Testing the textbook uncertainty estimate for a linear-plus-cubic potential in two dimensions

(a) A particle in two dimensions has H = −∇² + V with V = r³/4 + 9r (ħ²/2m = 1). E₀ is its lowest energy. The kinetic energy here is at least 1/⟨r²⟩. Let C be the minimum over s > 0 of F = 1/s² + V(s). Prove or refute the claim E₀ ≥ C.
(b) E₀ is its lowest energy with angular momentum ℓ = 2. The kinetic energy here is at least 9/⟨r²⟩. Let C be the minimum over s > 0 of F = 9/s² + V(s). The rest is as in (a).

Bounds, including those on C, are rounded outwards (lower ones down, upper ones up). Gaps and percentages come from the rounded numbers as printed.

(a) The ground state has no node, so work among radial states. Here ∇²ψ = ψ″ + ψ′/r, with weight r.

Jensen's inequality would settle it if V were convex in r², but 9r is concave in it. Here F = s³/4 + 9s + 1/s², and
  s²(F − 41/5) = s⁵/4 + 9s³ − 41s²/5 + 1 = (s − 3/5)²(s³/4 + 3s²/10 + 250s/27 + 25/9) + 29s³/2700 + 19s²/750 ≥ 0
while F(3/5) = 27/500 + 27/5 + 25/9 = 37043/4500 < 8.24. So C is at most that, and at least 41/5 = 8.2.

The state ψ = e^(−a²r²/2) has ⟨rⁿ⁺²⟩/⟨rⁿ⟩ = (n + 2)/(2a²) and ⟨r⟩ = √π/(2a), and kinetic energy a². So ⟨H⟩ = a² + 3√π/(16a³) + 9√π/(2a), which has a minimum near a = 1.61, and a = 3/2 gives E₀ ≤ 9/4 + √π/18 + 3√π = 9/4 + 55√π/18 < 7.67. That is less than C, so the claim is false.

A valid lower bound. For real W(r), integrating ‖ψ′ + Wψ‖² by parts gives H = A†A + U, with A = d/dr + W and U = V + div W − W², where div W = W′ + W/r (it is enough to treat ψ that vanish near r = 0). As A†A ≥ 0, E₀ ≥ inf U, and a number lies under U if the difference can be written with no negative term. With W = br + a, U = r³/4 − b²r² + (9 − 2ab)r + 2b − a² + a/r, and inf U is largest near a = 0.684 and b = 1.57. For W = 3r/2 + 3/4,
  div W = 3 + 3/(4r) and W² = 9r²/4 + 9r/4 + 9/16
  U = r³/4 − 9r²/4 + 27r/4 + 39/16 + 3/(4r)
  r(U − 53/8) = r⁴/4 − 9r³/4 + 27r²/4 − 67r/16 + 3/4 = (1/4)(r² − 9r/2 + 3/2)² + (15/16)(r − 13/30)² + 11/960 ≥ 0
so E₀ ≥ 53/8 > 6.62.

So 6.62 ≤ E₀ ≤ 7.67, a gap of 14% of the zero-point energy. Numerically (uncertified) E₀ ≈ 7.602. On the same scale the lower bound misses it by 13%, and the upper by 0.89%. C ≈ 8.232 lies above the numerical E₀ by 8.3% of that scale.

(b) Writing ψ = r²e^(2iθ)f(r) makes f a radial function in 6 dimensions, with ∇²f = f″ + 5f′/r and weight r⁵.

Jensen's inequality would settle it if V were convex in r², but 9r is concave in it. Here F = s³/4 + 9s + 9/s², and
  s²(F − 699/40) = s⁵/4 + 9s³ − 699s²/40 + 9 = (s − 6/5)²(s³/4 + 3s²/5 + 252s/25 + 1473/3500) + (1521/280)(s − 404/325)² ≥ 0
while F(5/4) = 125/256 + 45/4 + 144/25 = 111989/6400 < 17.499. So C is at most that, and at least 699/40 = 17.475.

The state f = e^(−a²r²/2) has ⟨rⁿ⁺²⟩/⟨rⁿ⟩ = (n + 6)/(2a²) and ⟨r⟩ = 15√π/(16a), and kinetic energy 3a². So ⟨H⟩ = 3a² + 105√π/(128a³) + 135√π/(16a), which has a minimum near a = 1.42, and a = 3/2 gives E₀ ≤ 27/4 + 35√π/144 + 45√π/8 = 27/4 + 845√π/144 < 17.151. That is less than C, so the claim is false.

A valid lower bound. For real W(r), integrating ‖f′ + Wf‖² by parts gives H = A†A + U, with A = d/dr + W and U = V + div W − W², where div W = W′ + 5W/r (it is enough to treat f that vanish near r = 0). With W = br + a, U = r³/4 − b²r² + (9 − 2ab)r + 6b − a² + 5a/r, and inf U is largest near a = 0.661 and b = 1.51. For W = 3r/2 + 2/3,
  div W = 9 + 10/(3r) and W² = 9r²/4 + 2r + 4/9
  U = r³/4 − 9r²/4 + 7r + 77/9 + 10/(3r)
  r(U − 135/8) = r⁴/4 − 9r³/4 + 7r² − 599r/72 + 10/3 = (1/4)(r² − 9r/2 + 7/2)² + (3/16)(r − 32/27)² + 29/3888 ≥ 0
so E₀ ≥ 135/8 = 16.875.

So 16.875 ≤ E₀ ≤ 17.151, a gap of 1.6% of the height above the bottom of the well. Numerically (uncertified) E₀ ≈ 17.0721. On the same scale the lower bound misses it by 1.2%, and the upper by 0.46%. C ≈ 17.4799 lies above the numerical E₀ by 2.4% of that scale.